Ground-state bootstrap of a triangle of double wells with a tail

On the whole of ℝ⁴, with ħ = 1, H = ½(p_x² + p_y² + p_z² + p_w²) + V and
  V = −(x² + y² + z² + w²) + 0.5(x⁴ + y⁴ + z⁴ + w⁴) + 2[(x² − y²)² + (x² − z²)² + (y² − z²)² + (z² − w²)²].
Bound the ground energy E₀ on both sides.

Bounds, including derived ones, are rounded outwards (lower ones down, upper ones up). Widths and growth factors come from the printed numbers.

Expanded, V = 4.5x⁴ − 4x²y² − 4x²z² + 4.5y⁴ − 4y²z² + 6.5z⁴ − 4z²w² + 2.5w⁴ − x² − y² − z² − w². The ground state is invariant under w → −w, z → −z, y → −y, x → −x and (x, y) → (y, x). The partial derivatives of V are
  V_x = 18x³ − 8xy² − 8xz² − 2x
  V_y = −8x²y + 18y³ − 8yz² − 2y
  V_z = −8x²z − 8y²z + 26z³ − 8zw² − 2z
  V_w = −8z²w + 10w³ − 2w
Stationarity, ⟨[H, O]⟩ = 0, gives
  O = xp_x: ⟨p_x²⟩ = 18⟨x⁴⟩ − 8⟨x²y²⟩ − 8⟨x²z²⟩ − 2⟨x²⟩
  O = zp_z: ⟨p_z²⟩ = −8⟨x²z²⟩ − 8⟨y²z²⟩ + 26⟨z⁴⟩ − 8⟨z²w²⟩ − 2⟨z²⟩
  O = wp_w: ⟨p_w²⟩ = −8⟨z²w²⟩ + 10⟨w⁴⟩ − 2⟨w²⟩
So E₀ = ⟨ε⟩, with ε = 13.5x⁴ − 12x²y² − 12x²z² + 13.5y⁴ − 12y²z² + 19.5z⁴ − 12z²w² + 7.5w⁴ − 2x² − 2y² − 2z² − 2w².

Every state has ⟨O†O⟩ ≥ 0, and the ground state also has ⟨O†[H, O]⟩ ≥ 0, as O cannot lower its energy. For O = ∂_x + W, with a polynomial W, these are ⟨P⟩ ≥ 0 and ⟨N⟩ ≥ 0, where
  P = xV_x + W² − W_x, N = ½V_xx − 2WV_x + 0.5|∇W|², and likewise in the other variables.

From below:
  O = ∂_x + 0.5x: P₁ = 18x⁴ − 8x²y² − 8x²z² − 1.75x² − 0.5
  O = ∂_y + 0.5y: P₂ = −8x²y² + 18y⁴ − 8y²z² − 1.75y² − 0.5
  O = ∂_z + 0.5z: P₃ = −8x²z² − 8y²z² + 26z⁴ − 8z²w² − 1.75z² − 0.5
  O = ∂_w + 0.5w: P₄ = −8z²w² + 10w⁴ − 1.75w² − 0.5
  ε − 0.5P₁ − 0.5P₂ − 0.5P₃ − 0.5P₄ = 4.5x⁴ − 4x²y² − 4x²z² + 4.5y⁴ − 4y²z² + 6.5z⁴ − 4z²w² + 2.5w⁴ − 1.125x² − 1.125y² − 1.125z² − 1.125w² + 1
This equals −1.7 + vᵀGv, where the positive pivots of G's Gaussian elimination show that it is a sum of squares:
  v = (w², z², y², x², 1), G = [2.5, −2, 0, 0, −0.5625; −2, 6.5, −2, −2, −0.5625; 0, −2, 4.5, −2, −0.5625; 0, −2, −2, 4.5, −0.5625; −0.5625, −0.5625, −0.5625, −0.5625, 2.7], pivots ≈ 2.5, 4.9, 3.7, 1.5, 0.17
Hence E₀ ≥ −1.7.

From above:
  O = ∂_x + 8.7x: N₅ = −313.2x⁴ + 139.2x²y² + 139.2x²z² + 61.8x² − 4y² − 4z² + 36.845
  O = ∂_y + 8.7y: N₆ = 139.2x²y² − 313.2y⁴ + 139.2y²z² − 4x² + 61.8y² − 4z² + 36.845
  O = ∂_z + 10z: N₇ = 160x²z² + 160y²z² − 520z⁴ + 160z²w² − 4x² − 4y² + 79z² − 4w² + 49
  O = ∂_w + 6.4w: N₈ = 102.4z²w² − 128w⁴ − 4z² + 40.6w² + 19.48
  −ε − 0.047N₅ − 0.047N₆ − 0.041N₇ − 0.064N₈ = 1.2204x⁴ − 1.0848x²y² − 1.1024x²z² + 1.2204y⁴ − 1.1024y²z² + 1.82z⁴ − 1.1136z²w² + 0.692w⁴ − 0.5526x² − 0.5526y² − 0.607z² − 0.4344w² − 6.71915
This equals −9 + vᵀGv:
  v = (w², z², y², x², 1), G = [0.692, −0.5568, 0, 0, −0.2172; −0.5568, 1.82, −0.5512, −0.5512, −0.3035; 0, −0.5512, 1.2204, −0.5424, −0.2763; 0, −0.5512, −0.5424, 1.2204, −0.2763; −0.2172, −0.3035, −0.2763, −0.2763, 2.28085], pivots ≈ 0.69, 1.4, 1.0, 0.41, 0.18
Hence E₀ ≤ 9.

Give weight 1 to x, y, z and w and weight 2 to each momentum. Both conditions, for all O up to a total weight, and stationarity, for products of two such O, form a semidefinite program in the moments. Its least and greatest ⟨H⟩ bound E₀, and its duals are checked exactly. The width between the bounds is relative to the zero-point energy, E₀ − min V ≈ 4.87.

constraints | free moments | lower | upper | width | seconds
⟨V⟩ with position moments only | 10 | −2.0001 | none | — | 0.06
weight 2, without ⟨O†[H, O]⟩ ≥ 0 | 10 | −1.53 | none | — | 0.1
weight 2 (19 operators) | 10 | −1.53 | 8.81 | 2.1 | 0.1
weight 3 (55 operators) | 27 | 2.792 | 4.17 | 0.28 | 0.5
weight 4 (140 operators) | 60 | 2.8709 | 2.953 | 0.017 | 2
weight 5 (316 operators) | 127 | 2.87437 | 2.8761 | 3.6×10⁻⁴ | 8
weight 6 (660 operators) | 245 | 2.874522 | 2.87454593 | 4.9×10⁻⁶ | 78

Trial states give E₀ ≤ 2.923 (Hartree product) and E₀ ≤ 2.874589 (15 oscillator states a variable). The bootstrap's upper bound passes the first at weight 5.

With constraints left out at weight 4, each bound's distance from the opposite end of the best interval, [2.874522, 2.87454593], grows by the factor in brackets:

restriction | lower | upper
momenta appear in no product | 2.77 (×29) | 8.81 (×76)
no O above weight 2 mixes three variables | 2.8708 (×1.0) | 2.964 (×1.1)
⟨O†[H, O]⟩ ≥ 0 only to weight 3, stationarity kept | 2.792 (×23) | 4.17 (×17)
⟨O†O⟩ only to weight 3 | 2.805 (×19) | 3.70 (×11)
no O of weight 4 acts on z | 2.838 (×10) | 3.59 (×9.1)

The same constraints bound other means. The further columns are uncertified.

mean of | certified at weight 4 | a loose optimum at weight 2, without ⟨O†[H, O]⟩ ≥ 0 | Hartree product state
x² | [0.235, 0.248] | 1.103 | 0.23
z² | [0.218, 0.235] | 1.10 | 0.22
w² | [0.284, 0.297] | 1.10 | 0.28
x²y² | [0.061, 0.074] | 1.22 | 0.055
z²w² | [0.069, 0.082] | 1.22 | 0.061
y²w² | [0.067, 0.079] | 1.22 | 0.066
x⁴ | [0.142, 0.156] | 1.216 | 0.14
p_x² | [1.142, 1.184] | 0.23 | 1.16

The loose optimum has ⟨x⁴⟩/⟨x²⟩² = 1.00, as if |x| took a single value, while the true ratio is in [2.30, 2.83]. The covariance of x² and y² is in [−0.001, 0.019], which leaves its sign open. The variance of z is at least 0.218, so the dipole sum rule makes its polarizability at least 4 × 0.218² ≥ 0.190.